Vibrational levels v = 0 to 6 of ²³Na⁸¹Br

The ¹Σ⁺ state of ²³Na⁸¹Br, not rotating, is modelled in cm⁻¹ on the whole line by

H = −1.356 d²/dx² + V, V = 15830y² − 400y³ + 1900y⁴ + 1800y⁵ + 800y⁶, y = 1 − e⁻ˣ < 1.

Here x = 1.2(r − 2.519) for a bond length r in Å, and the reduced mass 17.903 u gives the kinetic coefficient K = 1.356. V was fitted to CCSD(T)/def2-TZVPP energies from 2.23 to 2.96 Å (rms error 0.2 cm⁻¹ about its unrounded minimum) and made to keep a single well outside that range; the rounded numbers define H.

Enclose the eigenvalues E₀ < … < E₆. Could a single Morse curve have these 7 levels? All claims are about this model, not about experiment.

Bounds, including derived ones and any figure marked "at least", are rounded outwards (lower ones down, upper ones up). Unless stated otherwise, widths and differences come from the printed numbers.

A lower bound on E₆ from a trial function needs one on E₇ first. The Morse curve M = 16100(y − 0.0006)² − 10 lies under V, since V − M ≈ 9.994 + 19.32y − 270y² − 400y³ + 1900y⁴ + 1800y⁵ + 800y⁶ is never negative for y ≤ 1 (Sturm's theorem). Its levels, 295.3331(v + ½) − 1.356(v + ½)² − 10, are lower bounds by the min–max principle: E₀ ≥ 137.3, E₁ ≥ 429.9, E₂ ≥ 719.8, E₃ ≥ 1007.0, E₄ ≥ 1291.5, E₅ ≥ 1573.3, E₆ ≥ 1852.3 and E₇ ≥ 2128.7.

As trial functions take φ_v = exp(−(108.24 − v)x − 108.8e⁻ˣ) L_v^(216.48 − 2v)(217.6e⁻ˣ), with L a Laguerre polynomial. They are the eigenfunctions of a Morse curve close to 16052(y − 0.000551)², and their mean energies ε and variances σ² are rational. Kato's inequalities, ε − σ²/(β − ε) ≤ E_v ≤ ε + σ²/(ε − α) for E_(v−1) ≤ α < ε < β ≤ E_(v+1), pass each level's best bound so far to its neighbour. Going down, the first step is 1856.64619 − 12.200/(2128.7 − 1856.64619) for E₆. Going up from E₀ ≤ 146.2890, the first step is 436.99393 + 3.5812/290.70493 for E₁.

v | ε | σ² | lower | upper
0 | 146.28892 | 1.951 | 146.2822 | 146.2890
1 | 436.99393 | 3.5812 | 436.9815 | 437.0063
2 | 725.40809 | 5.1275 | 725.3901 | 725.4259
3 | 1011.55651 | 6.1232 | 1011.5349 | 1011.5780
4 | 1295.46348 | 6.6757 | 1295.4397 | 1295.4870
5 | 1577.15248 | 7.8828 | 1577.1242 | 1577.1805
6 | 1856.64619 | 12.200 | 1856.6013 | 1856.6899

Lehmann's method uses all functions at once: if (H − λ)(H − 2128.7) is negative on a j-dimensional space, at least j levels lie between λ and 2128.7, and as at most 7 lie below that, E_(7−j) > λ. Take exp(−(102.24 + k)x − 108.8e⁻ˣ) for k = 0, …, N − 1, which span φ₀ to φ₆ at N = 7. With Ritz values from above, the widths for some of the levels, in parts per million of the fundamental (290.7 cm⁻¹), are as follows. The first row is the table above, and the others are taken before rounding. Only the first row's time includes optimizing the exponents.

functions | E₀ | E₁ | E₃ | E₄ | E₅ | E₆ | time
one each | 23 | 85 | 150 | 160 | 190 | 300 | 700 ms
N = 7 | <0.001 | 0.017 | 5.1 | 14 | 35 | 140 | 7 ms
N = 11 | <0.001 | <0.001 | <0.001 | <0.001 | 0.0017 | 16 | 10 ms
N = 15 | <0.001 | <0.001 | <0.001 | <0.001 | <0.001 | <0.001 | 20 ms

For v = 4, ε is provably below E_v (by 0.00073), so the mean alone would have been a false upper bound. The best of these enclosures for ²³Na⁸¹Br, rounded outwards, are:

v | E_v | E_v − 2E_(v−1) + E_(v−2)
0 | [146.28471, 146.28472] | –
1 | [436.99021, 436.99022] | –
2 | [725.40587, 725.40588] | [−2.28986, −2.28982]
3 | [1011.55623, 1011.55624] | [−2.26532, −2.26528]
4 | [1295.46421, 1295.46422] | [−2.24240, −2.24236]
5 | [1577.15114, 1577.15115] | [−2.22107, −2.22103]
6 | [1856.63688, 1856.63689] | [−2.20121, −2.20117]

A Morse spectrum has equal second differences, so these levels are not one. Extrapolating it from the lowest three gives 15E₂ − 24E₁ + 10E₀ for v = 6. That lies in [1856.16987, 1856.17036], and is too low by at least 0.46 cm⁻¹.

Gaps and ratios use the printed bounds unless stated. Intermediate decimals and uncertified values are each rounded from full precision.